Electrons at fillings 2/11, 3/10 and 1/2 of the n = 1 Landau level, with Yukawa repulsion

Spin-polarized electrons on the infinite plane are confined to the n = 1 Landau level, with ν particles per flux quantum. Lengths are in magnetic lengths ℓ, and energies in e²/ℓ. The pair potential is v(r) = exp(−0.3r)/r, with transform v̂(k) = 2π/√(k² + 0.09). The level's form factor is F = 1 − (1/2)x, with x = k². We bound ε, the least interaction energy per particle less the uniform mean field, in this projected model.

Bounds are rounded outwards: lower ones and their terms down, and upper ones (the trial states' energies) up. Gaps and percentages come from the printed numbers.

The guiding centres Rⱼ have a structure factor s = ⟨|Σⱼ exp(ik·Rⱼ)|²⟩/N ≥ 0, averaged over angles and without the mean density's peak. Write x = k² and [f] = ∫s f exp(−x/2) dx. A particle has on average aₘ = 2ν − 2(−1)ᵐ + [Lₘ] ≥ 0 partners of relative angular momentum m, with Laguerre's Lₘ(x). The statistics make aₘ = 0 for even m. With U = (1 − (1/2)x)² v̂/(4π), ε = ε₀ + [U]/2, where ε₀ = −½∫U exp(−x/2) dx = −0.35837, rounded down. Since s ≥ 0, any W ≤ U has [W] ≤ [U]. A certificate is a W whose moment the constraints bound from below. Interval arithmetic proves each inequality for all x > 0.

Those are the pair constraints. For three-fermion operators O, ⟨O†O + OO†⟩ ≥ 0 gives matrix conditions on the same unknowns. T2 is for a pair with odd m and a hole with angular momentum j about it, up to some m + j. Its diagonal is aₘ/4 + [ψ] ≥ 1, where ψ = 2(i!/(i + l)!) xˡ Lᵢ⁽ˡ⁾(x)² exp(−x/2), i = min(m, j) and l = |m − j|. T1 is for three particles, up to some total angular momentum, and starts with 3a₁ + a₃ ≥ 16 − 16/(3ν).

ν = 2/11.
W = 0.158L₀ + 0.039L₁ + 0.115L₂ + 0.022L₃ = 0.334 − 0.335x + 0.181x²/2 − 0.022x³/6 ≤ U

x | 0.5 | 1 | 1.7 | 4 | 7.5 | 10 | 15
U | 0.3662 | 0.1197 | 0.0084 | 0.2472 | 1.373 | 2.519 | 5.438
W | 0.1887 | 0.0858 | 0.0080 | 0.2073 | 1.365 | 2.367 | 3.297

So [W] = 0.424 − 0.668ν + 0.039a₁ + 0.022a₃, and ε ≥ −0.35837 + 0.15127 = −0.20710.

ν = 3/10. Use T2 for m = 1 and j = 2, with ψ = x(2 − x)² exp(−x/2). The optimum with pair constraints alone violates it, with a₁/4 + [ψ] = 0.909.
W = 0.0958L₀ + 0.0073L₁ + 0.0863L₂ + 0.0069L₃ + 0.0292ψ = 0.1963 − 0.2006x + 0.107x²/2 − 0.0069x³/6 + 0.0292ψ ≤ U

x | 0.5 | 1 | 2 | 4 | 6.7 | 11.5 | 15
U | 0.3662 | 0.1197 | 0 | 0.2472 | 1.060 | 3.314 | 5.438
W | 0.1348 | 0.0658 | −0.0001 | 0.2395 | 1.060 | 3.312 | 5.384

So [W] = 0.365 − 0.3926ν + 0.0069a₃ + 0.0292(a₁/4 + [ψ] − 1), and ε ≥ −0.35837 + 0.12361 = −0.23476.

ν = 1/2. Use T2 for m = 1 and j = 2, with ψ = x(2 − x)² exp(−x/2). The optimum with pair constraints alone violates it, with a₁/4 + [ψ] = 0.700.
W = 0.1142L₀ + 0.026225L₁ + 0.0902L₂ + 0.0072L₃ + 0.0389ψ = 0.237825 − 0.228225x + 0.1118x²/2 − 0.0072x³/6 + 0.0389ψ ≤ U

x | 0.5 | 1 | 1.6 | 4 | 7.1 | 12.3
U | 0.3662 | 0.1197 | 0.0154 | 0.2472 | 1.213 | 3.767
W | 0.1716 | 0.0879 | 0.0153 | 0.2268 | 1.212 | 3.763

So [W] ≥ 0.17235 + 0.0017a₃ + 0.0389(a₁/4 + [ψ] − 1) + 0.0055(3a₁ + a₃ − 16/3), and ε ≥ −0.35837 + 0.08617 = −0.27220.

Upper bounds come from Hartree–Fock states. Uniform occupation gives νε₀, and each density wave adds its direct energy less its exchange. Laughlin's 1/p state has aₘ = 0 for m < p, so its energy is at most the largest that the constraints then allow. One crystal that converged poorly is left out.

State | ν = 2/11 | ν = 3/10 | ν = 1/2
uniform occupation | −0.0651 | −0.1075 | −0.1791
stripes | −0.1490 (period 5.4) | −0.1919 (period 5) | −0.2437 (period 5)
triangular Wigner crystal | −0.1754 | −0.2047 | −0.2373
triangular crystal of 2-particle bubbles | −0.1210 | −0.1933 | −0.2460
Laughlin fluid | −0.0689 (1/5 with quasiholes) | −0.0650 (1/3 with quasiholes) | –
triangular crystal of 3-particle bubbles | – | – | −0.2409
domains of Laughlin's 1/3 and 2/3 | – | – | −0.1072

Optimized lower bounds follow, first from the pair constraints up to a given m, and last with one group of them left out.

Constraints | ν = 2/11 | ν = 3/10 | ν = 1/2 | Time
s ≥ 0 alone | −0.3584 | −0.3584 | −0.3584 | –
m ≤ 1 | −0.3584 | −0.3584 | −0.3584 | 0.03 s
m ≤ 3 | −0.2061 | −0.2382 | −0.2793 | 0.06 s
m ≤ 5 | −0.1916 | −0.2370 | −0.2792 | 0.04 s
m ≤ 7 | −0.1887 | −0.2361 | −0.2792 | 0.05 s
m ≤ 11 | −0.1884 | −0.2358 | −0.2787 | 0.06 s
m ≤ 15 | −0.1883 | −0.2355 | −0.2783 | 0.1 s
m ≤ 19 | −0.1882 | −0.2355 | −0.2783 | 0.1 s
pairs and T1 to 15 | −0.1882 | −0.2355 | −0.2681 | 0.3 s
pairs and T2 to 4 | −0.1882 | −0.2344 | −0.2718 | 0.1 s
pairs and T2 to 10 | −0.1881 | −0.2283 | −0.2662 | 0.3 s
pairs and T1 to 15 and T2 to 16 | −0.1875 | −0.2252 | −0.2638 | 1.3 s
m ≤ 19 without the statistics' zeros | −0.1883 | −0.2361 | −0.2791 | –
m ≤ 19 without aₘ ≥ 0 | −0.2287 | −0.2474 | −0.2791 | –

With gaps relative to the best trial state's gain over uniform occupation:
At ν = 2/11, −0.1875 ≤ ε ≤ −0.1754 (11%); T1 and T2 close 5.5% of the gap that pairs leave.
At ν = 3/10, −0.2252 ≤ ε ≤ −0.2047 (21%); T1 and T2 close 33% of the gap that pairs leave.
At ν = 1/2, −0.2638 ≤ ε ≤ −0.2460 (27%); T1 and T2 close 45% of the gap that pairs leave.

The first amplitudes at the relaxations' optima are uncertified, and 0 means under 0.0005.

m | 1 | 3 | 5 | 7
pseudopotential Vₘ | 0.217 | 0.139 | 0.0727 | 0.0468
ν = 2/11: aₘ with pair constraints | 0 | 0 | 0 | 0
with T1 and T2 | 0 | 0 | 0 | 0.57
in the best trial state | 0.01 | 0.09 | 0.46 | 1.09
ν = 3/10: aₘ with pair constraints | 0 | 0 | 3.73 | 2.56
with T1 and T2 | 0.35 | 0 | 2.73 | 1.36
in the best trial state | 0.17 | 1.04 | 1.92 | 1.68
ν = 1/2: aₘ with pair constraints | 1.49 | 0 | 5.08 | 1.71
with T1 and T2 | 1.51 | 0.88 | 3.17 | 2.16
in the best trial state | 1.45 | 1.64 | 2.28 | 2.47